CF₃ torsion in (trifluoromethyl)benzene: the A–E splitting

The CF₃ group of (trifluoromethyl)benzene (SMILES FC(F)(F)c1ccccc1) turns about its C–C bond. In cm⁻¹, on 2π-periodic functions,

H = −0.378 d²/dφ² + V, V = 16(1 − cos 6φ)/2.

V was fitted to MP2/def2-TZVP energies along a relaxed scan, and F = 0.378 comes from the reduced moment of inertia; the rounded numbers define H.

H mixes the waves exp(imφ) only within a class of m modulo 6. Let E_A and E_E be the lowest levels for m ≡ 0 and m ≡ 1, and bound δ = E_E − E_A. All claims are about this model, not about experiment.

Bounds, including derived ones, are rounded outwards (lower ones down, upper ones up). Widths and ratios come from the printed numbers.

With c = cos 6φ, V = 8 − 8c ≥ 0. The positive function exp(bc) has local energy Hψ/ψ = V + 13.608(bc − b²(1 − c²)). At b = 0.4 that is 5.82272 − 2.5568c + 2.17728c², least at c = 0.587, so by Barta's inequality both levels are at least 5.072.

In plane waves the diagonal is 0.378m² + 8, and m is coupled to m ± 6 by −4. For E_E keep the 3 waves m = −5, 1, 7, whose diagonal entries are 17.45, 8.378, 26.522. The lowest eigenvector of this block is about (0.329, 0.927, 0.182), and gives E_E ≤ 6.1730.

Since V ≥ 0 and E_E ≤ 6.2, on the omitted waves H − E_E is at least the diagonal matrix 0.378m² − 6.2, which is 39.538 at m = −11 and 57.682 at m = 13, and larger beyond. Eliminating them (a Schur complement) therefore takes at most Σₘ H_am H_mb/(0.378m² − 6.2) from the block, as a matrix in a and b. The corners lose 4²/39.538 = 0.40467 at m = −5 and 4²/57.682 = 0.27738 at m = 7. With 6.1186 subtracted from its diagonal, the lowered block has the positive pivots 10.93, 0.7951, 0.0028. So E_E ≥ 6.1186.

Keeping more waves of least |m| in each class gives:

waves | E_A | E_E | δ | width/final δ | time
1 | [2.2, 8.0] | [−9, 9] | [−17, 7] | 120 | 2 ms
3 | [5.9167, 5.9556] | [6.1186, 6.1730] | [0.163, 0.257] | 0.46 | 9 ms
5 | [5.922326, 5.922409] | [6.12749, 6.12764] | [0.20508, 0.20532] | 0.0012 | 20 ms
7 | [5.9223322, 5.9223323] | [6.1275072, 6.1275074] | [0.2051749, 0.2051752] | 1.5×10⁻⁶ | 30 ms

Barta's bound misses E_A by 0.85, or 4.1 times δ, and the Schur bound overtakes it with 3 waves. The two levels' brackets separate with 3 waves. For (trifluoromethyl)benzene the splitting is 6.1509 to 6.1510 GHz, 0.543 of the free rotor's value 0.378 cm⁻¹.

Changing one thing at a time:

change | waves | E_A | δ | lower end/0.2051749
coefficient 16 lowered to 14 | 7 | [5.3688, 5.3689] | [0.2315, 0.2316] | 1.13
coefficient 16 raised to 18 | 7 | [6.4387, 6.4388] | [0.1809, 0.1810] | 0.882

Here H is Mathieu's operator with q = 16/13.608 ≈ 1.17578. The deep-well formula 27.216·√(2/π)·q^(3/4)·exp(−4√q) gives 0.3205, which is 1.56 times the certified 0.2051749.

Gaps and ratios use the printed bounds unless stated. Intermediate decimals and uncertified values are each rounded from full precision. The final splitting is the row with 7 waves.